A particle in an octomino

· · A · ·
B C D · ·
E · F G H

A to H are unit squares. Bound the lowest eigenvalue λ of the continuum −∇² in the lettered region, with ψ = 0 on its walls. Which shared edges matter most to the lower bound?

Bounds are rounded outwards (lower ones down, upper ones up). Gaps, losses and percentages come from the printed bounds.

Enlarging the region lowers λ, so the enclosing 5×3 box gives λ ≥ π²(1/25 + 1/9) ≥ 1.491. Rounding it into a disc of the same area 8 also lowers it (Faber–Krahn), so λ ≥ 2.4048²π/8 ≥ 2.271. Along a wall-to-wall chord of length ℓ, the kinetic energy is at least π²/ℓ² per unit probability. Summed over the axis-parallel chords through a point, 1/ℓ² is 1/9 + 1/9 = 2/9 in D and F; 1/9 + 1/4 = 13/36 in B; 1/9 + 1 = 10/9 in A, C, G and H; 1/4 + 1 = 5/4 in E. So λ ≥ 2π²/9 ≥ 2.193.

The inscribed 1×3 rectangle ADF gives λ ≤ 10π²/9 ≤ 10.97. A better trial state mixes the normalized ground states of four rectangles, each extended by zero: u₁ on ADF (1×3, level 10.97), u₂ on BCD (3×1, level 10.97), u₃ on FGH (3×1, level 10.97) and u₄ on BE (1×2, level 12.34). Where they overlap, (∫uᵢuⱼ, ∫∇uᵢ·∇uⱼ) is (0.256, 0.563) for u₁u₂; (0.128, 0.282) for u₁u₃; (0.214, 0.767) for u₂u₄. These are rounded to the safe side, and ψ = 10u₁ + 10u₂ + 4u₃ + 3u₄ has ∫ψ² ≥ 299.28 and ∫|∇ψ|² ≤ 2661.76, so λ ≤ 8.894.

Hersch's method gives each shared edge its own number p, and adds p∫ψ² over that edge to the energy on one side and −p∫ψ² on the other, which changes nothing in total. Each square then separates into intervals with these Robin coefficients at their ends (∞ at walls), and λ is at least the lowest square's level. The table gives each interval's two coefficients and its ground state, with rounded constants and coordinates measured within the square, and adds up the exact levels, each rounded down.

square | x ends: ground state | y ends: ground state | level ≥
A | (∞, ∞): sin(πx) | (−1.9, ∞): sinh(1.80(1−y)) | 9.86 − 3.24 = 6.62
B | (∞, −0.4): sin(1.26x) | (1.9, ∞): sin(2.27(1−y)) | 1.59 + 5.14 = 6.73
C | (0.4, −1.7): cosh(1.76x + 0.23) | (∞, ∞): sin(πy) | −3.12 + 9.86 = 6.74
D | (1.7, ∞): sin(2.22(1−x)) | (0.4, 1.9): cos(1.28y − 0.30) | 4.94 + 1.63 = 6.57
E | (∞, ∞): sin(πx) | (∞, −1.9): sinh(1.80y) | 9.86 − 3.24 = 6.62
F | (∞, 1.8): sin(2.25x) | (∞, −0.4): sin(1.26y) | 5.04 + 1.59 = 6.63
G | (−1.8, 1.9): sinh(1.80(1−x) + 1.8) | (∞, ∞): sin(πy) | −3.24 + 9.86 = 6.62
H | (−1.9, ∞): sinh(1.80(1−x)) | (∞, ∞): sin(πy) | −3.24 + 9.86 = 6.62

Hence λ ≥ 6.57, set by D. Subdividing tightens this. Each row below uses the optimal p on its grid for the lower bound, and Rayleigh–Ritz with piecewise biquadratic functions for the upper one. Graded parts grow as 1:3:5:… from both ends.

parts per side | numbers p | functions | lower | upper | gap/upper | time
1 | 7 | 15 | 6.63 | 7.91 | 16% | 7 ms
2 equal | 46 | 93 | 6.97 | 7.78 | 10% | 10 ms
4 equal | 220 | 441 | 7.31 | 7.70 | 5.1% | 30 ms
8 equal | 952 | 1905 | 7.50 | 7.68 | 2.3% | 0.1 s
8 graded | 952 | 1905 | 7.575 | 7.658 | 1.1% | 0.1 s
16 graded | 3952 | 7905 | 7.631 | 7.655 | 0.31% | 0.4 s

The certificate's 6.57 closes 80% of the gap between Faber–Krahn's 2.271 and the upper bound 7.655.

The undivided squares give 6.632 with optimal p. Here one edge at a time is held at p = 0, a plain Neumann cut, and the others are re-optimized.

edge | size of its best p | λ ≥ | loss
C–D | 1.74 | 4.981 | 1.651
F–G | 1.80 | 5.728 | 0.904
A–D | 1.90 | 5.839 | 0.793
D–F | 0.41 | 6.258 | 0.374
B–E | 1.90 | 6.517 | 0.115
G–H | 1.90 | 6.608 | 0.024
B–C | 0.45 | 6.613 | 0.019